Four quantum particles joined as a network of 5 bonds: bounds from springs

Four distinguishable particles of mass 1, except that number 4 has mass 10, move in the two-dimensional continuum at zero total momentum. They are bonded along 12, 13, 14, 23, 34, and H = Σpᵢ²/2mᵢ + Σ_bonds v(r), with ħ = 1. Bound the ground-state energy E for v = ln r and v = r.

Bounds are rounded outwards (lower ones down, upper ones up), and the constants in their formulas in the safe direction; error margins can move even an exact value by one in its last digit. Percentages come from the printed numbers.

If the kinetic energy is at least Σap², with each p conjugate to its bond, then E is at least the sum of the lowest levels e(a) of ap² + v. The naive split divides each particle's 1/2m equally among its bonds. Any springs kr²/2 on the bonds give a split that wastes nothing: if their ground state has ⟨r²⟩ = D on a bond, then a = kD²/2 and p = Σₗ⟨rₗ·r⟩pₗ/⟨r²⟩ (optimized Hall–Post). In the tables D, a and e are rounded down in turn, and sums count each bond of a row. For k = 1 the normal modes' z = ω² solve (z − 4)(5z² − 21z + 13) = 0, and are 0.7546, 3.445, 4, so Σω = ΣD ≈ 4.725.
bonds | naive a | D | a
12, 23 | 1/6 + 1/4 = 5/12 | 1.09636 | 0.60100
13 | 1/6 + 1/6 = 1/3 | 0.99999 | 0.49999
14, 34 | 1/6 + 1/40 = 23/120 | 0.76607 | 0.29343

For v = ln r, scaling gives e(a) ≥ 0.526508 + (ln a)/2. The best springs obey k ∝ 1/D, solved by iteration (0.03 s) and rounded.
bond | naive e | e at k = 1 | tuned k | D | a | e
12 (×2) | 0.0887 | 0.2719 | 0.59 | 1.3815 | 0.5630 | 0.2392
13 | −0.0228 | 0.1799 | 0.7 | 1.1566 | 0.4682 | 0.1470
14 (×2) | −0.2995 | −0.0866 | 1 | 0.8115 | 0.3292 | −0.0291
Summing over bonds gives E ≥ −0.4444 (naive), 0.5505 (k = 1) and 0.5672 (tuned k). Parabolas α + 1.51 kr²/2 that touch v lie above it, so envelope theory gives Σα + Σω ≤ −2.8243 + 4.0631 × √1.51, and E ≤ 2.1686. A Gaussian with variances sD has ⟨H⟩ ≤ 1.0158/s + 2.5 ln s + 0.47704, so E ≤ 0.7256 at s = 0.406. Write it as exp(−ρ²/4s). Any function of this hyperradius ρ sees at most −0.67720∇² + 5 ln ρ − 3.5627 in 6 dimensions, the operator that reproduces those terms, so E ≤ 0.6611. A sum of 50 Gaussians reaches 0.6257 (4.5 s).
Thus 0.5672 ≤ E ≤ 0.6257. Relative to ⟨T⟩ = 2.5, the three splits fall short by 43%, 3.0% and 2.3%, and the envelope misses by 62%. Tuning the springs closes 22% of the gap left at k = 1.

For v = r, scaling gives e(a) ≥ 1.73721 a^(1/3). The best springs obey k ∝ 1/√D, solved by iteration (0.03 s) and rounded.
bond | naive e | e at k = 1 | tuned k | D | a | e
12 (×2) | 1.2975 | 1.46603 | 0.81 | 1.20350 | 0.58660 | 1.45422
13 | 1.2045 | 1.37881 | 0.86 | 1.06449 | 0.48724 | 1.36699
14 (×2) | 1.0016 | 1.15439 | 1 | 0.78477 | 0.30793 | 1.17310
Summing over bonds gives E ≥ 5.8027 (naive), 6.61965 (k = 1) and 6.62163 (tuned k). Parabolas α + 1.17 kr²/2 that touch v lie above it, so envelope theory gives Σα + Σω ≤ 2.4069 + 4.4347 × √1.17, and E ≤ 7.2038. A Gaussian with variances sD has ⟨H⟩ ≤ 1.10868/s + 6.26354 √s, so E ≤ 6.6464 at s = 0.5. Functions of its hyperradius see at most −0.739120∇² + 2.66538 ρ in 6 dimensions, so E ≤ 6.6353. A sum of 50 Gaussians reaches 6.6304 (4.6 s).
Thus 6.62163 ≤ E ≤ 6.6304. Relative to the best upper bound, the three splits fall short by 12%, 0.16% and 0.13%, and the envelope misses by 8.6%. Tuning the springs closes 18% of the gap left at k = 1.